Two-electron density-matrix bounds for ClNCO, (6e, 6o)

The model geometry is planar Cs, with these bond lengths in Å: C–O 1.15; C–N 1.20; N–Cl 1.67. Angles: O–C–N 167°, Cl–N–C 141°. Dihedral: O–C–N–Cl 180°. H is the Coulomb Hamiltonian of 6 electrons in the 6 natural orbitals of a ¹A′ CASSCF/def2-SVP solution, with 16 inner orbitals (13 a′, 3 a″) kept full. This finite model is defined by its integrals in double precision, and its lower bounds say nothing about the continuum.

Orbitals (Cs labels; main atomic weights):
1 (a′): σ(C–O); O 2p 64%, C 2p 20%
2 (a″): π(C–O); O 2p 81%, C 2p 12%
3 (a′): in-plane π(C–O); O 2p 76%, C 2p 18%
4 (a′): in-plane π*(C–O, C–N); C 2p 50%, O 2p 20%, non-valence 17%
5 (a″): π*(C–O, C–N); C 2p 47%, O 2p 15%, non-valence 23%
6 (a′): σ*(C–O); C 2s 35%, O 2p 20%, C 2p 16%, non-valence 14%

The determinant Φ with occupations |222000⟩ lies at −626.3305 hartree. E is H's lowest singlet eigenvalue, in millihartree (mEh) from there, and −E will be called the correlation energy. How closely does each positivity condition bound E, and what does it forbid?

Energy bounds are rounded outwards (lower ones down, upper ones up). The gaps and percentages that follow come from the printed numbers, and are rounded down where marked ≥.

⟨H⟩ is linear in the one- and two-electron density matrices (the moments), so its minimum under conditions that every state obeys is a lower bound, here certified in interval arithmetic. The minimizing moments are called the optimum. With annihilators a, occupations n = a†a and their total N, ⟨B†B⟩ ≥ 0 for any linear combination B of monomials aa (D), a†a† (Q) or a†a (G). For aaa (T1) or a†aa (T2), the three-electron terms cancel in ⟨B†B + BB†⟩ ≥ 0. The moments are spin-invariant, and obey the sum rules ⟨X(N − 6)⟩ = ⟨XS_z⟩ = 0 for X = 1 or a†a. So the 6 electrons form 6 singlet and 9 triplet pairs, as do the 6 holes. The 204 distinct moments fill blocks of these sizes.
operators | A′ | A″
D, Q, spin 0 | 13 | 8
D, Q, spin 1 | 7 | 8
G, spin 0 | 20 | 16
G, spin 1 | 20 | 16
T1, spin 1/2 | 36 | 34
T1, spin 3/2 | 8 | 12
T2, spin 1/2 | 112 | 104
T2, spin 3/2 | 44 | 46

H couples Φ by V = 264 mEh to a function with occupations |211110⟩ that lies Δ = 1773 above it, so those two alone reach about Δ/2 − √(V² + Δ²/4) = −38. Full CI (95 ¹A′ functions) gives a state Ψ with the leading weights |222000⟩ 0.957, |211110⟩ 0.011, |220200⟩ 0.0084, |121101⟩ 0.0065, |202020⟩ 0.0063, |112011⟩ 0.0058 and occupations 1.980, 1.968, 1.963, 0.037, 0.032, 0.020. Ψ proves E ≤ −112.689 and is numerically exact, so a lower bound's gap to that is its own slack. Among cheaper upper bounds, CISD (31 functions) gives −107.0, CISDT (64 functions) gives −107.6 and CISDTQ (89 functions) gives −112.565.

In the ladder, Pauli caps each spin orbital at one electron. An eigenvalue is the least value of a condition's mean square over B with coefficients of norm 1, and the last column has those below −10⁻⁵ of the next two conditions, at each optimum.
conditions | E ≥ | gap | gap over −E | seconds | eigenvalues
D | −1243 | 1130.311 | 1003% | 0.02 | Q −1.7, G −3.6
D+Pauli | −929 | 816.311 | 724% | 0.02 | Q −1.0, G −2.7
DQ | −677 | 564.311 | 501% | 0.03 | G −1.0, T1 −0.21
DG | −119.26 | 6.571 | 5.8% | 0.04 | Q −0.017, T1 −0.012
DQG | −115.51 | 2.821 | 2.5% | 0.05 | T1 −0.0023, T2 −0.0031
DQG+T1 | −114.81 | 2.121 | 1.9% | 0.09 | T2 −0.00071
DQG+T2 | −113.097 | 0.408 | 0.36% | 0.4 | –
DQG+T1+T2 | −113.097 | 0.408 | 0.36% | 0.4 | –

D alone lets orbital 1 [σ(C–O)] hold 2.76 electrons, and Pauli closes 28% of the D gap.

The D+Pauli optimum violates Q, for example on orbitals 1 [σ(C–O)] and 3 [in-plane π(C–O)]. Take B₁ = a†₃↑a†₃↓ and B₂ = a†₁↑a†₁↓.
rounded mean of | Ψ | D+Pauli
B₁†B₁ = (1−n₃↑)(1−n₃↓) = 1 − n₃↑ − n₃↓ + n₃↑n₃↓ | 0.009 | 0.972
B₂†B₂ = (1−n₁↑)(1−n₁↓) = 1 − n₁↑ − n₁↓ + n₁↑n₁↓ | 0.003 | 0.437
B₁†B₂ = a₃↓a₃↑a†₁↑a†₁↓ = a†₁↑a†₁↓a₃↓a₃↑ | 0.002 | −1.677
In the last column the cross term's size exceeds the Cauchy–Schwarz limit √(0.972×0.437) = 0.652. For B = B₁ + B₂, ⟨B†B⟩ = 0.972 + 0.437 − 2×1.677 = −1.945, against 0.016 in Ψ. In all, Q closes 31% of the D+Pauli gap. Imposing this 2×2 block alone gives E ≥ −891, or 15% of the gain from Q. All of Q on these 2 orbitals gives E ≥ −885, or 17% of that gain.

The DQ optimum violates G, for example on orbitals 1 [σ(C–O)], 2 [π(C–O)], 3 [in-plane π(C–O)], 4 [in-plane π*(C–O, C–N)], 5 [π*(C–O, C–N)] and 6 [σ*(C–O)]. Take B₁ = a†₄↓a₃↓, B₂ = a†₅↓a₂↓ and B₃ = a†₁↑a₆↑.
rounded mean of | Ψ | DQ
B₁†B₁ = n₃↓(1−n₄↓) = n₃↓ − n₃↓n₄↓ | 0.981 | 0.906
B₂†B₂ = n₂↓(1−n₅↓) = n₂↓ − n₂↓n₅↓ | 0.983 | 0.905
B₃†B₃ = (1−n₁↑)n₆↑ = n₆↑ − n₁↑n₆↑ | 0.009 | 0.094
B₁†B₂ = a†₃↓a₄↓a†₅↓a₂↓ = −a†₃↓a†₅↓a₄↓a₂↓ | 0.013 | 0.002
B₁†B₃ = a†₃↓a₄↓a†₁↑a₆↑ = −a†₁↑a†₃↓a₆↑a₄↓ | −0.047 | −0.293
B₂†B₃ = a†₂↓a₅↓a†₁↑a₆↑ = −a†₁↑a†₂↓a₆↑a₅↓ | −0.045 | −0.293
For B = B₁ + B₂ + 3B₃, the last column gives ⟨B†B⟩ = 0.906 + 0.905 + 9×0.094 + 2×0.002 − 6×0.293 − 6×0.293 = −0.855, against 1.519 in Ψ. In all, G closes 99.5% of the DQ gap. Imposing this 3×3 block alone gives E ≥ −642, or 6.2% of the gain from G.

The DG optimum violates Q, for example on orbitals 1 [σ(C–O)] and 6 [σ*(C–O)]. Take B₁ = a†₆↑a†₆↓ and B₂ = a†₁↑a†₁↓.
rounded mean of | Ψ | DG
B₁†B₁ = (1−n₆↑)(1−n₆↓) = 1 − n₆↑ − n₆↓ + n₆↑n₆↓ | 0.9836 | 0.9843
B₂†B₂ = (1−n₁↑)(1−n₁↓) = 1 − n₁↑ − n₁↓ + n₁↑n₁↓ | 0.0035 | 0.0023
B₁†B₂ = a₆↓a₆↑a†₁↑a†₁↓ = a†₁↑a†₁↓a₆↓a₆↑ | −0.0555 | −0.0684
In the last column the cross term's size exceeds the Cauchy–Schwarz limit √(0.9843×0.0023) = 0.0476. For B = B₁ + 10B₂, ⟨B†B⟩ = 0.9843 + 100×0.0023 − 20×0.0684 = −0.1537, against 0.2236 in Ψ. In all, Q closes 57% of the DG gap. Imposing this 2×2 block alone gives E ≥ −118.99, or 7.2% of the gain from Q. All of Q on these 2 orbitals gives E ≥ −118.92, or 9.1% of that gain.

The DQG optimum violates T1, for example on orbitals 1 [σ(C–O)], 2 [π(C–O)], 5 [π*(C–O, C–N)] and 6 [σ*(C–O)]. Take B₁ = a₆↓a₅↑a₁↑ and B₂ = a₅↓a₅↑a₂↑ (braces are anticommutators).
rounded mean of | Ψ | DQG
{B₁†, B₁} = n₁↑n₅↑n₆↓ + (1−n₁↑)(1−n₅↑)(1−n₆↓) = 1 − n₁↑ − n₅↑ − n₆↓ + n₁↑n₅↑ + n₁↑n₆↓ + n₅↑n₆↓ | 0.0071 | 0.0066
{B₂†, B₂} = n₂↑n₅↑n₅↓ + (1−n₂↑)(1−n₅↑)(1−n₅↓) | 0.0005 | −0.0002
{B₁†, B₂} = [n₅↑ + (1−n₅↑)]a†₁↑a†₆↓a₅↓a₂↑ = a†₁↑a†₆↓a₅↓a₂↑ | −0.0011 | −0.0023
The last column's −0.0002 for B₂ is already impossible, and the cross term makes it worse. For B = B₁ + 2B₂, ⟨B†B + BB†⟩ = 0.0066 − 4×0.0002 − 4×0.0023 = −0.0034, against 0.0047 in Ψ. In all, T1 closes 25% of the DQG gap. Imposing this 2×2 block alone gives E ≥ −115.48, or 4.3% of the gain from T1. All of T1 on these 4 orbitals gives E ≥ −115.33, or 26% of that gain.

The DQG optimum violates T2, for example on orbitals 1 [σ(C–O)], 3 [in-plane π(C–O)], 4 [in-plane π*(C–O, C–N)] and 6 [σ*(C–O)]. Take B₁ = a†₆↓a₆↑a₃↑ and B₂ = a†₄↓a₆↑a₁↑.
rounded mean of | Ψ | DQG
{B₁†, B₁} = n₃↑n₆↑(1−n₆↓) + (1−n₃↑)(1−n₆↑)n₆↓ = n₆↓ + n₃↑n₆↑ − n₃↑n₆↓ − n₆↑n₆↓ | 0.0074 | 0.0068
{B₂†, B₂} = n₁↑(1−n₄↓)n₆↑ + (1−n₁↑)n₄↓(1−n₆↑) | 0.0007 | 0.0001
{B₁†, B₂} = −[n₆↑ + (1−n₆↑)]a†₃↑a†₄↓a₆↓a₁↑ = −a†₃↑a†₄↓a₆↓a₁↑ | 0.0012 | 0.0023
In the last column the cross term's size exceeds the Cauchy–Schwarz limit √(0.0068×0.0001) = 0.0008. For B = B₁ − 2B₂, ⟨B†B + BB†⟩ = 0.0068 + 4×0.0001 − 4×0.0023 = −0.0020, against 0.0054 in Ψ. In all, T2 closes 86% of the DQG gap. Imposing this 2×2 block alone gives E ≥ −115.48, or 1.2% of the gain from T2. All of T2 on these 4 orbitals gives E ≥ −115.23, or 12% of that gain.

T2 closes 81% of the DQG+T1 gap. Its eigenvalue −0.00071 at that optimum belongs to B = 0.54 n₄↑a₃↑ + 0.33 a†₄↓a₄↑a₃↓ + 0.23 a†₅↑a₄↑a₂↑ + 0.21 n₅↑a₃↑ + 0.21 n₄↓a₃↑ + …

The optima's moments, here and above, are uncertified. In this selection, n with no arrow counts both spins, and S is an orbital's spin.
rounded mean of | Ψ | DQG+T1+T2 | DQG+T1 | DQG | DQ
n₁ | 1.980 | 1.980 | 1.979 | 1.979 | 1.813
n₂ | 1.968 | 1.967 | 1.966 | 1.966 | 1.810
n₃ | 1.963 | 1.962 | 1.961 | 1.960 | 1.811
n₄ | 0.037 | 0.038 | 0.039 | 0.040 | 0.189
n₅ | 0.032 | 0.033 | 0.034 | 0.034 | 0.190
n₆ | 0.020 | 0.020 | 0.021 | 0.021 | 0.187
a†₄↑a†₄↓a₃↓a₃↑ | −0.093 | −0.093 | −0.095 | −0.094 | −0.290
a†₅↑a†₅↓a₂↓a₂↑ | −0.081 | −0.081 | −0.083 | −0.081 | −0.288
a†₆↑a†₆↓a₁↓a₁↑ | −0.055 | −0.056 | −0.056 | −0.056 | −0.287
S₃·S₄ | −0.012 | −0.012 | −0.013 | −0.012 | −0.002
S₂·S₅ | −0.012 | −0.012 | −0.013 | −0.012 | −0.004

So −113.097 ≤ E ≤ −112.689. CISD provably holds at least 107.0/115.51 ≥ 92.6% of the correlation energy by DQG, and 107.0/113.097 ≥ 94.6% by DQG+T1+T2.